Temple and Schur bounds for Cu₂Fe₂ as an open chain of 4

Sites 1, 4 are Cu²⁺ (s = 1/2); sites 2, 3 are Fe³⁺ (s = 5/2). H = Σ J Sᵢ·Sⱼ over 3 bonds (model values, cm⁻¹):
J = 60 on 1–2, 3–4
J = 10 on 2–3
Bound E(S), the lowest energy of total spin S, and find the ground state's spin.

Bounds are rounded outwards (lower ones down, upper ones up), and the squared elements w and the terms of Schur's sum are rounded up. Errors and differences come from the printed numbers.

With S(…) summing spins, H is H₀ = 60 S₁·S₂ + 60 S₃·S₄ + 10 S(1,2)·S(3,4) plus V = −10 S₁·S₃ − 10 S₁·S₄ − 10 S₂·S₄. If S(1,2) and S(3,4) have spins a and b, H₀ has Kambe's levels ε = 25 a(a+1) + 25 b(b+1) + 5 S(S+1) − 570. Piece by piece,
  −10 S₁·S₃ ≥ −10×(1/2)×(5/2) = −12.5
  −10 S₁·S₄ ≥ −10×(1/2)×(1/2) = −2.5
  −10 S₂·S₄ ≥ −10×(5/2)×(1/2) = −12.5
So V ≥ −12.5 − 2.5 − 12.5 = −27.5.

By Weyl, a sector's nth level is at least its nth ε − 27.5; ρ is this bound for n = 2. Its first Kambe state has ⟨H⟩ = η ≥ E, where each bond of V adds J × projection factors × the dot product of the groups it joins. V's squared elements w to other states follow from 6j symbols, and only nonzero ones are listed. Temple gives E ≥ η − Σw/(ρ − η) if η < ρ. The Schur complement gives E ≥ L if L < ρ and Σ w/(ε − 27.5 − L) ≤ η − L.

S = 1, 4 multiplets: (a, b) = (2, 2) at ε = −260, (2, 3) at −110, (3, 2) at −110, (3, 3) at 40.
  η = −260 − 10×(−1/6)×(7/6)×(−5) − 10×(−1/6)×(−1/6)×(−5) − 10×(7/6)×(−1/6)×(−5) = −5005/18, between −278.0556 and −278.0555, and ρ = −137.5.
  To (2, 3) at −110: w = (−10 + 10 − 7×10)²×7/648 < 52.94
  To (3, 2) at −110: w = (−7×10 + 10 − 10)²×7/648 < 52.94
  To (3, 3) at 40: w = (−10 + 10 − 10)²×35/162 < 21.61
  Temple: E ≥ −278.0556 − 127.49/140.5555 ≥ −278.963.
  Schur: L = −278.879 works, as 52.94/141.379 + 52.94/141.379 + 21.61/291.379 ≤ 0.3745 + 0.3745 + 0.0742 = 0.8232 ≤ 0.8234.

S = 0, 2 multiplets: (a, b) = (2, 2) at ε = −270, (3, 3) at 30.
  η = −270 − 10×(−1/6)×(7/6)×(−6) − 10×(−1/6)×(−1/6)×(−6) − 10×(7/6)×(−1/6)×(−6) = −875/3, between −291.6667 and −291.6666, and ρ = 2.5.
  To (3, 3) at 30: w = (−10 + 10 − 10)²×35/144 < 24.31
  Temple: E ≥ −291.6667 − 24.31/294.1666 ≥ −291.750.
  Schur: L = −291.75 works, as 24.31/294.25 ≤ 0.0827 ≤ 0.0833.

Diagonalization certifies −278.7241 ≤ E(1) ≤ −278.7240. Errors from that upper end, relative to η − E ≈ −278.0555 + 278.724 = 0.6685, with Schur and Ritz keeping the lowest Kambe states exactly:
  Weyl: ≥ −287.5 (1313%)
  Temple: ≥ −278.963 (36%)
  1 state: ≥ −278.879 (23%), ≤ −278.0555 (100%)
  3 states: ≥ −278.735 (1.6%), ≤ −278.676 (7.2%)
Second-order perturbation theory, −278.0555 − 52.94/150 − 52.94/150 − 21.61/300 ≈ −278.833, is too low by 16% of η − E.

For other spins Weyl gives E(2) ≥ −267.5 from (2, 2), E(3) ≥ −237.5 from (2, 2), E(4) ≥ −197.5 from (2, 2), and no less for the rest. So S = 0 is lowest, by between −278.7241 + 291.6666 = 12.9425 and −278.724 + 291.75 = 13.026 cm⁻¹.